Handy–Bessis bounds for a symmetric top in the potential −30 cos²θ − 40 cos³θ + 30 cos⁴θ, with M = 3 and K = 1

A symmetric top, whose axis is at an angle θ to a field, has H = J² + V with V = −30 cos²θ − 40 cos³θ + 30 cos⁴θ. Energies are in units of the rotational constant B, and leave out the constant (A − B)K². The angular momentum is M = 3 about the field and K = 1 about the axis, and J is not truncated. Bound the lowest level of this sector, E₀.

Bounds, including derived ones, are rounded outwards (lower ones down, upper ones up). Widths and widening factors come from the printed numbers.

Let z = cos θ, with a prime for d/dz. The lowest state has no node, so μₜ = ∫zᵗ Gψ dz, with G = (1 − z) (1 + z)², are the moments of a positive measure. For a test function Gh, (H − E)Gh = GR with
  R = (z² − 1)h″ + (8z − 2)h′ + (30z⁴ − 40z³ − 30z² + 12 − E)h.
At E = E₀, ∫GRψ dz = 0. Taking h = zᵗ gives
  30μₜ₊₄ − 40μₜ₊₃ − 30μₜ₊₂ + [(t + 3)(t + 4) − E]μₜ − 2tμₜ₋₁ − t(t − 1)μₜ₋₂ = 0
With μ₀ = 1, in terms of E, μ₁, μ₂ and μ₃,
  μ₄ = (−12 + E + 30μ₂ + 40μ₃)/30
  μ₅ = (−42 + 4E − 60μ₁ + 3Eμ₁ + 120μ₂ + 250μ₃)/90
  μ₆ = (−258 + 25E − 204μ₁ + 12Eμ₁ + 480μ₂ + 9Eμ₂ + 1360μ₃)/270
  μ₇ = (−1410 + 136E − 1194μ₁ + 75Eμ₁ + 3162μ₂ + 36Eμ₂ + 6556μ₃ + 27Eμ₃)/810

Their Hankel matrix must be positive, also when weighted by 1 − z². For instance,
  μ₂μ₄ − μ₃² = (−12μ₂ + Eμ₂ + 30μ₂² + 40μ₂μ₃ − 30μ₃²)/30 ≥ 0
Where that fails, some h has R > 0, which the integral above forbids at E₀. At E = −5.4,
  h = z⁴ − z³ + 0.6z² − 0.12z + 0.06
  h′ = 4z³ − 3z² + 1.2z − 0.12
  h″ = 12z² − 6z + 1.2
  R = 30z⁸ − 70z⁷ + 28z⁶ + 2.4z⁵ + 50z⁴ − 54.2z³ + 13.44z² + 0.552z + 0.084
R is positive for −1 < z < 1, with minimum 0.063 at z ≈ 0.611. As h > 0 too, the local energy E + R/h exceeds E, and E₀ > −5.4 (Barta).
At E = −3.44,
  h = z⁶ − 0.4z⁵ + 0.7z⁴ + 0.27z³ + 0.3z² + 0.098z + 0.06
  h′ = 6z⁵ − 2z⁴ + 2.8z³ + 0.81z² + 0.6z + 0.098
  h″ = 30z⁴ − 8z³ + 8.4z² + 1.62z + 0.6
  R = 30z¹⁰ − 52z⁹ + 7z⁸ − 7.9z⁷ + 70.64z⁶ − 59.336z⁵ + 4.488z⁴ + 9.3288z³ − 1.788z² − 0.52288z + 0.1304
R is positive for −1 < z < 1, with minimum 0.0035 at z ≈ 0.943. Also h > 0, so E₀ > −3.44.
At E = −1,
  h = −z⁴ − 3z³ + 2z² − 1.3z + 0.2
  h′ = −4z³ − 9z² + 4z − 1.3
  h″ = −12z² − 18z + 4
  R = −30z⁸ − 50z⁷ + 210z⁶ − 29z⁵ − 59z⁴ − 90z³ + 86z² − 17.3z + 1.2
R is positive for −1 < z < 1, with minimum 0.088 at z ≈ 0.667. Here h changes sign at z ≈ 0.194. Kept only where h < 0, so that hR < 0, the test function is a trial state of energy below E, so E₀ < −1.
At E = −3.3,
  h = −z⁶ − 0.5z⁵ − 0.9z³ − 0.2z² − 0.243z − 0.054
  h′ = −6z⁵ − 2.5z⁴ − 2.7z² − 0.4z − 0.243
  h″ = −30z⁴ − 10z³ − 5.4z − 0.4
  R = −30z¹⁰ + 25z⁹ + 50z⁸ − 12z⁷ − 63.3z⁶ + 2.06z⁵ + 49.1z⁴ − 21.32z³ + 0.36z² + 0.5381z + 0.0598
R is positive for −1 < z < 1, with minimum 0.0028 at z ≈ 0.416. Here h changes sign at z ≈ −0.222, so E₀ < −3.3.
The table has the best bounds found as more moments are used, each with an exactly checked h. Diagonalization guides the search for E. The interval's width is relative to the first excitation energy in this sector, E₁ − E₀ ≈ 15.1.

moments up to | matrix size | E₀ | width | seconds
z⁴ | 3 | [−28.2, 52.4] | 5.3 | 0.03
z⁶ | 4 | [−11.7, 6.7] | 1.2 | 0.03
z⁸ | 5 | [−4.9, −1.9] | 0.20 | 0.04
z¹⁰ | 6 | [−3.425, −3.31] | 0.0076 | 0.04
z¹² | 7 | [−3.394, −3.375] | 0.0013 | 0.05
z¹⁴ | 8 | [−3.3872, −3.3850] | 1.5×10⁻⁴ | 0.06
z¹⁶ | 9 | [−3.386131, −3.386098] | 2.2×10⁻⁶ | 0.07
z²⁰ | 11 | [−3.3861099, −3.3861094] | 3.3×10⁻⁸ | 0.1

With moments up to z¹⁰: leaving out the matrix weighted by 1 − z² widens the interval to [−3.425, −2.6], by a factor of 7.2.

Perturbation theory about the free top multiplies its lowest state by 1 + h₁ + h₂ + …, with
  h₁ = (329z + 316z² + 228z³ − 135z⁴)/198
  h₂ = (4455691891z + 6341685224z² + 7660814112z³ + 8538454260z⁴ + 1096278876z⁵ − 894635280z⁶ − 1987642800z⁷ + 561891330z⁸)/3296429136
Its partial sums, of the terms as rounded, compare with the best bounds on E₀ as follows.

order | energy term | sum | (sum − nearer bound)/(E₁ − E₀)
0 and 1 | 181/33 ≈ 5.485 | 5.485 | 0.59
2 | ≈ −6.551 | −1.066 | 0.15
3 | ≈ −5.388 | −6.454 | −0.20
4 | ≈ −1.519 | −7.973 | −0.30
5 | ≈ 3.869 | −4.104 | −0.048
6 | ≈ 6.609 | 2.505 | 0.39

Let E* be the lowest level for M = 4. With test functions (1 − z)^(3/2) (1 + z)^(5/2) h,
  R = (z² − 1)h″ + (10z − 2)h′ + (30z⁴ − 40z³ − 30z² + 20 − E)h
  30μₜ₊₄ − 40μₜ₊₃ − 30μₜ₊₂ + [(t + 4)(t + 5) − E]μₜ − 2tμₜ₋₁ − t(t − 1)μₜ₋₂ = 0
  μ₄ = (−20 + E + 30μ₂ + 40μ₃)/30
  μ₅ = (−74 + 4E − 90μ₁ + 3Eμ₁ + 120μ₂ + 250μ₃)/90
  μ₆ = (−458 + 25E − 324μ₁ + 12Eμ₁ + 372μ₂ + 9Eμ₂ + 1360μ₃)/270
At E = 9.56,
  h = z⁶ + 0.8z⁴ + 0.55z³ + 0.53z² + 0.253z + 0.154
  h′ = 6z⁵ + 3.2z³ + 1.65z² + 1.06z + 0.253
  h″ = 30z⁴ + 9.6z² + 3.3z + 1.06
  R = 30z¹⁰ − 40z⁹ − 6z⁸ − 15.5z⁷ + 70.34z⁶ − 42.11z⁵ − 1.448z⁴ + 5.392z³ − 0.3268z² − 0.24868z + 0.04176
R is positive for −1 < z < 1, with minimum 0.0026 at z ≈ 0.586. Also h > 0, so E* > 9.56.
At E = 9.7,
  h = −z⁶ − z⁵ − 0.4z⁴ − 1.2z³ − 0.63z² − 0.457z − 0.202
  h′ = −6z⁵ − 5z⁴ − 1.6z³ − 3.6z² − 1.26z − 0.457
  h″ = −30z⁴ − 20z³ − 4.8z² − 7.2z − 1.26
  R = −30z¹⁰ + 10z⁹ + 58z⁸ + 10z⁷ − 59.2z⁶ − 20.81z⁵ + 46.2z⁴ − 10.57z³ − 2.289z² + 0.4429z + 0.0934
R is positive for −1 < z < 1, with minimum 0.0078 at z ≈ 0.377. Here h changes sign at z ≈ −0.485, so E* < 9.7.
Moments up to z²⁰ put E* in [9.6147563, 9.6147567], and E* − E₀ in [13.0008657, 13.0008666].